Which occupied and virtual blocks of T1 and T2 matter: three C–C σ bonds of the molecule O=C(F)C1CC1

The molecule C₄H₅FO (SMILES O=C(F)C1CC1, with its heavy atoms numbered from the left). Bond lengths in Å: C2–C4 1.46; C4–C5, C4–C6 1.51. We keep 6 electrons in 6 localized RHF/6-31G orbitals, and freeze the other 40. Filled in the mean field: 1 = σ(C2–C4), 2 = σ(C4–C5), 3 = σ(C4–C6). Empty: 4 = σ*(C4–C5), 5 = σ*(C4–C6), 6 = σ*(C2–C4).

H = Σ h_pq E_pq + ½ Σ (pq|rs)(E_pq E_rs − δ_qr E_ps), where E_pq = a_p†a_q + b_p†b_q, and a and b annihilate up and down electrons. Our bounds are for this finite model, defined by these rounded integrals, with h_pq = h_qp, (pq|rs) = (qp|rs) = (rs|pq) and all others zero. Repulsion integrals under 15 were replaced by their mean field. All energies are in millihartree.
h11 = −3195, h22 = −2954, h33 = −2954, h44 = −2115, h55 = −2115, h66 = −2159, h12 = −115, h13 = −115, h14 = −54, h15 = −54, h16 = 299, h23 = −222, h24 = −316, h25 = −38, h26 = 52, h34 = −38, h35 = −316, h36 = 52, h45 = −13, h46 = −15, h56 = −15
(11|11) = 729, (11|22) = 405, (11|33) = 405, (11|44) = 398, (11|55) = 398, (11|66) = 658, (22|22) = 628, (22|33) = 420, (22|44) = 592, (22|55) = 425, (22|66) = 422, (33|33) = 628, (33|44) = 425, (33|55) = 592, (33|66) = 422, (44|44) = 606, (44|55) = 432, (44|66) = 421, (55|55) = 606, (55|66) = 421, (66|66) = 648
(12|12) = 20, (13|13) = 20, (14|14) = 18, (15|15) = 18, (16|16) = 153, (23|23) = 24, (24|24) = 147, (25|25) = 18, (26|26) = 19, (34|34) = 18, (35|35) = 147, (36|36) = 19, (45|45) = 18, (46|46) = 22, (56|56) = 22
(11|16) = 24, (11|23) = −17, (11|24) = 101, (11|26) = −26, (11|35) = 101, (11|36) = −26, (22|12) = 23, (22|14) = 27, (22|16) = −81, (22|23) = 32, (22|25) = 38, (22|35) = 73, (22|45) = 20, (22|56) = 16, (33|13) = 23, (33|15) = 27, (33|16) = −81, (33|23) = 32, (33|24) = 73, (33|34) = 38, (33|45) = 20, (33|46) = 16, (44|14) = 21, (44|16) = −90, (44|23) = 32, (44|25) = 34, (44|35) = 75, (44|45) = 19, (55|15) = 21, (55|16) = −90, (55|23) = 32, (55|24) = 75, (55|34) = 34, (55|45) = 19, (66|24) = 111, (66|26) = −18, (66|35) = 111, (66|36) = −18
(12|14) = 16, (12|46) = −16, (13|15) = 16, (13|56) = −16, (14|46) = −17, (15|56) = −17, (16|24) = −39, (16|35) = −39, (23|25) = 16, (23|34) = 16, (24|35) = 55, (24|45) = 16, (26|46) = 18, (35|45) = 16, (36|56) = 18

We want the energy E of the lowest singlet to within 0.15, using only some blocks of the three-index conditions. A block takes each factor from one class of the mean field's orbitals: occupied (o), {1,2,3}; virtual (v), {4,5,6}. The variational 2-RDM (two-electron reduced density matrix) lower bound, or bootstrap, is a semidefinite program. Its unknowns are the one- and two-body moments (expectation values), and it minimizes ⟨H⟩ under conditions that the true state meets. The moments that it finds, the minimizer, need not be those of any state. They can be taken real, and averaged over spin rotations. We start with the sum rules ⟨N⟩ = 6, ⟨E_pq N⟩ = 6⟨E_pq⟩ and ⟨S²⟩ = 0, and with ⟨O†O⟩ ≥ 0 for every O that removes two electrons (the P condition), adds two (Q) or moves one (G). At each step we try further conditions, shortlist them, and from that list keep the cheapest that meets the target, or else the cheapest that gains at least three quarters as much as the best. A new block can be a matrix of its own, or share one with other blocks, which adds the entries between them. If it joins the last matrix that we kept, we count only the rise in cost.

For orbital 1, say, α1 = a1†a1, β1 = b1†b1, α1′ = 1 − α1, n1 = E11, m1 = 2 − n1, S1 is its spin, and d1 projects on double occupation. A configuration lists the number of electrons in each orbital. The upper bound comes from a trial state, here the lowest singlet eigenvector, at −11475.526. Its main configurations, with their weights rounded down, are 222000 97.5%, 202200 0.71%, 220020 0.71%, 022002 0.47%, 211110 0.21%, 112101 0.08%. Numbers are computed in floating point unless they are called proved. Proved bounds are rounded outwards. Unproved energies and gains can be off by 1 in their last digit, as we round them so that they add up. Working uses the printed numbers, an expectation value given without working uses the unrounded moments, and a 0 may be a small number rounded.

Step 1. P, Q and G give −11477.637, which leaves a gap of 2.111. We show a few of the moments, rounded, in units of 10⁻⁴. We mostly pick ones that differ a lot from the trial state's, or that a test below depends on.
moment | meaning | trial state | minimizer
m1n6 | holes in σ(C2–C4) times electrons in σ*(C2–C4) | 215 | 238
m2m3 | holes in σ(C4–C5) times holes in σ(C4–C6) | 29 | 91
n4n6 | electrons in σ*(C4–C5) times electrons in σ*(C2–C4) | 11 | 70
n5n6 | electrons in σ*(C4–C6) times electrons in σ*(C2–C4) | 11 | 70
E21² | a pair from σ(C2–C4) to σ(C4–C5) | 21 | 54
E32² | a pair from σ(C4–C5) to σ(C4–C6) | 30 | 64
E42² | a pair from σ(C4–C5) to σ*(C4–C5) | −1700 | −1744
Against the trial state, the minimizer changes the terms of H that move no electrons by +3.20. Among the others, it saves most on moving a pair from σ(C4–C5) to σ*(C4–C5) (−0.65), then a pair from σ(C4–C6) to σ*(C4–C6) (−0.65), then two electrons from σ(C4–C5) and σ(C4–C6) to σ*(C4–C5) and σ*(C4–C6) (−0.57).
With K = n4 + n5 + n6 electrons excited, ⟨K(K − 1)⟩/⟨K⟩ would be 1 for double excitations alone. It is 1.04 in the trial state and 1.68 in the minimizer, whose excitations come in larger bunches.

To find the numbered tests, we scan thousands of simple three-index inequalities at the minimizer, and pick a few that it breaks, favouring short ones with a large estimated gain.

Erdahl's T2 condition is ⟨O†O + OO†⟩ ≥ 0 for any sum O of products of a creator followed by two annihilators. The three-body terms cancel.
(1) This tests the amplitude for moving a pair from σ(C4–C5) to σ(C4–C6) with the T2 operators u = b3†a2a4, v = b4†a4a5 and w = b2†a3a4, writing (u,v) for ⟨u†v + vu†⟩.
(u,u) = ⟨α2β3′α4 + α2′β3α4′⟩ = ⟨α2′ − α2′β3′ − α2′α4 + β3′α4⟩ = 99 − 25 − 97 + 23 = 0
(v,v) = ⟨α4β4′α5 + α4′β4α5′⟩ = ⟨β4 − α4β4 + α4α5 − β4α5⟩ = 99 − 83 + 19 − 20 = 15
(w,w) = ⟨β2′α3α4 + β2α3′α4′⟩ = ⟨α3′ − β2′α3′ + β2′α4 − α3′α4⟩ = 99 − 25 + 82 − 22 = 134
(u,v) = ⟨a5†b3†b4a2⟩ = −6
(u,w) = ⟨−a3†b3†b2a2⟩ = −32
(v,w) = ⟨a5†b2†b4a3⟩ = 47
For O = 5u − 3v + 2w, (O,O) = 25(0) + 9(15) + 4(134) − 30(−6) + 20(−32) − 12(47) = −353, which is impossible. The trial state gives 92.

T1 is like T2, but for products of three annihilators.
(2) This tests the amplitude for moving a pair from σ(C2–C4) to σ(C4–C5) with the T1 operators u = a1b1a6, v = a2b2a6 and w = a3b3a6.
(u,u) = ⟨α1β1α6 + α1′β1′α6′⟩ = ⟨α6 + α1′β1′ − α1′α6 − β1′α6⟩ = 65 + 56 − 63 − 56 = 2
(v,v) = ⟨α2β2α6 + α2′β2′α6′⟩ = ⟨α6 + α2′β2′ − α2′α6 − β2′α6⟩ = 65 + 83 − 16 − 20 = 112
(w,w) = ⟨α3β3α6 + α3′β3′α6′⟩ = ⟨α6 + α3′β3′ − α3′α6 − β3′α6⟩ = 65 + 83 − 16 − 20 = 112
(u,v) = ⟨a2†b2†b1a1⟩ = 27
(u,w) = ⟨a3†b3†b1a1⟩ = 27
(v,w) = ⟨a3†b3†b2a2⟩ = 32
For O = 7u − v − w, (O,O) = 49(2) + 112 + 112 − 14(27) − 14(27) + 2(32) = −370, which is impossible. The trial state gives 74.

A condition's cost is its number of Lagrange multipliers: one for an equation or inequality, and r(r + 1)/2 for each spin block with r rows, which makes 2034 for P, Q and G. Its least eigenvalue is that of its matrix at the current minimizer, in the moments' units, with a row for each distinct product of operators. Its gain is the rise in the bound when we add it and solve again.
condition | cost | least eigenvalue | gain
T1 on ooo | 37 | 9784 | 0.000
T1 on oov | 423 | −15 | 1.177
T1 on ovv | 423 | −15 | 1.034
T1 on vvv | 37 | 9788 | 0.000
T2 on o†oo | 423 | 0.34 | 0.000
T2 on o†ov | 1863 | −17 | 1.132
T2 on o†vv | 423 | 9774 | 0.000
T2 on v†oo | 423 | 9772 | 0.000
T2 on v†ov | 1863 | −17 | 0.903
T2 on v†vv | 423 | 0.83 | 0.000
We keep T1 on oov, and the gap falls to 0.934.

Step 2. The unit is now 10⁻⁵.
moment | meaning | trial state | minimizer
m1n6 | holes in σ(C2–C4) times electrons in σ*(C2–C4) | 2146 | 2232
n4n6 | electrons in σ*(C4–C5) times electrons in σ*(C2–C4) | 115 | 306
n5n6 | electrons in σ*(C4–C6) times electrons in σ*(C2–C4) | 115 | 306
E42² | a pair from σ(C4–C5) to σ*(C4–C5) | −16998 | −17310
E64² | a pair from σ*(C4–C5) to σ*(C2–C4) | 227 | 297
⟨K(K − 1)⟩/⟨K⟩ is 1.25, against 1.04 in the trial state.

(3) This tests the amplitude for moving a pair from σ*(C4–C5) to σ*(C2–C4) with the T2 operators u = b4†a1a6, v = b1†a1a2 and w = b6†a1a4.
(u,u) = ⟨α1β4′α6 + α1′β4α6′⟩ = ⟨α6 + α1′β4 − α1′α6 − β4α6⟩ = 624 + 81 − 605 − 85 = 15
(v,v) = ⟨α1β1′α2 + α1′β1α2′⟩ = ⟨β1′ − α1′β1′ + α1′α2′ − β1′α2′⟩ = 615 − 516 + 69 − 78 = 90
(w,w) = ⟨α1α4β6′ + α1′α4′β6⟩ = ⟨α4 − α1′α4 + α1′β6 − α4β6⟩ = 970 − 74 + 511 − 85 = 1322
(u,v) = ⟨−a6†b1†b4a2⟩ = −22
(u,w) = ⟨−a6†b6†b4a4⟩ = −149
(v,w) = ⟨−a2†b6†b1a4⟩ = 299
For O = 5u − 2v + w, (O,O) = 25(15) + 4(90) + 1322 − 20(−22) + 10(−149) − 4(299) = −189, which is impossible. The trial state gives 257.

(4) This tests the amplitude for moving a pair from σ*(C4–C5) to σ*(C2–C4) with the T1 operators u = a1a6b6, v = a1a4b4 and w = a1a5b5.
(u,u) = ⟨α1α6β6 + α1′α6′β6′⟩ = ⟨α1′ − α1′α6 − α1′β6 + α6β6⟩ = 615 − 605 − 511 + 520 = 19
(v,v) = ⟨α1α4β4 + α1′α4′β4′⟩ = ⟨α1′ − α1′α4 − α1′β4 + α4β4⟩ = 615 − 74 − 81 + 800 = 1260
(w,w) = ⟨α1α5β5 + α1′α5′β5′⟩ = ⟨α1′ − α1′α5 − α1′β5 + α5β5⟩ = 615 − 74 − 81 + 800 = 1260
(u,v) = ⟨a6†b6†b4a4⟩ = 149
(u,w) = ⟨a6†b6†b5a5⟩ = 149
(v,w) = ⟨a5†b5†b4a4⟩ = 223
For O = 10u − v − w, (O,O) = 100(19) + 1260 + 1260 − 20(149) − 20(149) + 2(223) = −1094, which is impossible. The trial state gives 820.

From here on we list a block on its own only if its least eigenvalue is negative, and among the six lowest for single blocks. We try only a few shared matrices: up to five that add a block to the last matrix that we kept and, from step 3, up to two that pair new blocks of the other type, T1 or T2. Where there are more to choose from, we compare their least eigenvalues, and favour low ones. We solve with 12 conditions, and list 6.
condition | cost | least eigenvalue | gain
T1 on ovv | 423 | −17 | 0.065
T2 on o†ov | 1863 | −20 | 0.095
T2 on v†ov | 1863 | −26 | 0.130
T1 on oov and ooo in one matrix | 262 | −2.8 | 0.016
T1 on oov and ovv in one matrix | 1233 | −91 | 0.341
T1 on oov and vvv in one matrix | 262 | −21 | 0.163
The last addition has cut the gain of T1 on ovv from 1.034 to 0.065. We keep T1 on oov and ovv in one matrix, and the gap falls to 0.593.

Step 3. The unit is now 10⁻⁴.
moment | meaning | trial state | minimizer
m2m3 | holes in σ(C4–C5) times holes in σ(C4–C6) | 29 | 46
m2n5 | holes in σ(C4–C5) times electrons in σ*(C4–C6) | 33 | 49
n4n5 | electrons in σ*(C4–C5) times electrons in σ*(C4–C6) | 27 | 43
E42² | a pair from σ(C4–C5) to σ*(C4–C5) | −1700 | −1723
E53² | a pair from σ(C4–C6) to σ*(C4–C6) | −1700 | −1723

We solve with 12 conditions, and list 6.
condition | cost | least eigenvalue | gain
T2 on o†ov | 1863 | −1.6 | 0.027
T2 on v†ov | 1863 | −2.0 | 0.052
T1 on oov, ovv and ooo in one matrix | 487 | −2.3 | 0.197
T1 on oov, ovv and vvv in one matrix | 487 | −2.1 | 0.139
T2 on o†ov and v†vv in one matrix | 3987 | −2.9 | 0.146
T2 on o†oo and v†ov in one matrix | 3987 | −2.8 | 0.155
We keep T1 on oov, ovv and ooo in one matrix, and the gap falls to 0.396.

Step 4. The unit is now 10⁻⁵.
moment | meaning | trial state | minimizer
d6 | σ*(C2–C4) doubly occupied | 504 | 515
m2n6 | holes in σ(C4–C5) times electrons in σ*(C2–C4) | 140 | 221
m3n6 | holes in σ(C4–C6) times electrons in σ*(C2–C4) | 140 | 221
S1·S6 | spin correlation of σ(C2–C4) and σ*(C2–C4) | −132 | −138
E42E53 | electrons from σ(C4–C5) to σ*(C4–C5) and from σ(C4–C6) to σ*(C4–C6) | −9423 | −9671
Against the trial state, the minimizer changes the terms of H that move no electrons by +0.90. Among the others, it saves most on moving two electrons from σ(C4–C5) and σ(C4–C6) to σ*(C4–C5) and σ*(C4–C6) (−0.27), then a pair from σ(C4–C5) to σ*(C4–C5) (−0.19), then a pair from σ(C4–C6) to σ*(C4–C6) (−0.19).

(5) This tests the amplitude for moving two electrons from σ(C4–C5) and σ*(C4–C5) to σ(C2–C4) and σ*(C2–C4) with the T2 operators u = b6†a1a6, v = b6†a2a4 and w = b6†a3a5.
(u,u) = ⟨α1α6β6′ + α1′α6′β6⟩ = ⟨α6 − α1′α6 + α1′β6 − α6β6⟩ = 0.4
(v,v) = ⟨α2α4β6′ + α2′α4′β6⟩ = ⟨α4 − α2′α4 + α2′β6 − α4β6⟩ = 32.9
(w,w) = ⟨α3α5β6′ + α3′α5′β6⟩ = ⟨α5 − α3′α5 + α3′β6 − α5β6⟩ = 32.9
(u,v) = ⟨a1†a6†a4a2⟩ = 3.8
(u,w) = ⟨a1†a6†a5a3⟩ = 3.8
(v,w) = ⟨a3†a5†a4a2⟩ = −11.8
For O = 6u − v − w, (O,O) = 36(0.4) + 32.9 + 32.9 − 12(3.8) − 12(3.8) + 2(−11.8) ≈ −35, which is impossible. The trial state gives 27.3.

We solve with 10 conditions, and list 5.
condition | cost | least eigenvalue | gain
T2 on o†ov | 1863 | −0.18 | 0.000
T2 on v†ov | 1863 | −4.6 | 0.009
T1 on oov, ovv, ooo and vvv in one matrix | 552 | −3.7 | 0.018
T2 on o†oo and v†ov in one matrix | 3987 | −9.8 | 0.037
T2 on o†ov and v†vv in one matrix | 3987 | −9.1 | 0.033
We keep T2 on o†oo and v†ov in one matrix, and the gap falls to 0.359.

Step 5. The unit is now 10⁻⁴.
moment | meaning | trial state | minimizer
m2 | holes in σ(C4–C5) | 184 | 188
m3 | holes in σ(C4–C6) | 184 | 188
n4 | electrons in σ*(C4–C5) | 184 | 187
E42E53 | electrons from σ(C4–C5) to σ*(C4–C5) and from σ(C4–C6) to σ*(C4–C6) | −942 | −974
E61E42 | electrons from σ(C2–C4) to σ*(C2–C4) and from σ(C4–C5) to σ*(C4–C5) | 595 | 617

We solve with 9 conditions, and list 4.
condition | cost | least eigenvalue | gain
T2 on o†oo, v†ov and o†ov in one matrix | 7209 | −0.36 | 0.037
T2 on o†oo, v†ov and o†vv in one matrix | 2934 | −0.84 | 0.113
T2 on o†oo, v†ov and v†oo in one matrix | 2934 | −0.09 | 0.006
T2 on o†oo, v†ov and v†vv in one matrix | 2934 | −0.19 | 0.013
We keep T2 on o†oo, v†ov and o†vv in one matrix, and the gap falls to 0.246.

Step 6. The unit is now 10⁻⁵.
moment | meaning | trial state | minimizer
m2 | holes in σ(C4–C5) | 1843 | 1870
m3 | holes in σ(C4–C6) | 1843 | 1870
n4 | electrons in σ*(C4–C5) | 1843 | 1869
E42² | a pair from σ(C4–C5) to σ*(C4–C5) | −16998 | −17072
E42E53 | electrons from σ(C4–C5) to σ*(C4–C5) and from σ(C4–C6) to σ*(C4–C6) | −9423 | −9550

We solve with 7 conditions, and list 3.
condition | cost | least eigenvalue | gain
T2 on o†oo, v†ov, o†vv and o†ov in one matrix | 8910 | −22 | 0.147
T2 on o†oo, v†ov, o†vv and v†oo in one matrix | 3744 | −1.6 | 0.011
T2 on o†oo, v†ov, o†vv and v†vv in one matrix | 3744 | −5.5 | 0.081
We keep T2 on o†oo, v†ov, o†vv and o†ov in one matrix, and the gap falls to 0.099.

T2′ extends T2 by letting each of its two squares add its own single annihilators, on any of the same orbitals, to O.
These six additions cost 17974, and meet the target. Leaving out each matrix in turn would lose 0.024 and 0.297. So T1 on oov, ovv and ooo in one matrix, the costliest that the target can spare, could now be dropped, which would save 2143 and leave a gap of 0.123. For comparison, P, Q and G would leave 0.378 with all of T1 at a cost of 2695, or 0.044 with all of T2′ at a cost of 30201.

For the conditions that we kept, the Lagrange multipliers write H as a constant plus terms with nonnegative expectation values (a sum-of-squares certificate, too long to print). Rounding them and the trial state, checking in exact arithmetic and rounding the result outwards proves −11475.626 ≤ E ≤ −11475.526.
Evaluating the certificate in the trial state shows where the remaining gap is, rounded so as to add up: 0.003 in P, 0.036 in G, 0.014 in T1 on oov, ovv and ooo in one matrix and 0.046 in T2 on o†oo, v†ov, o†vv and o†ov in one matrix. The other condition has under 0.001.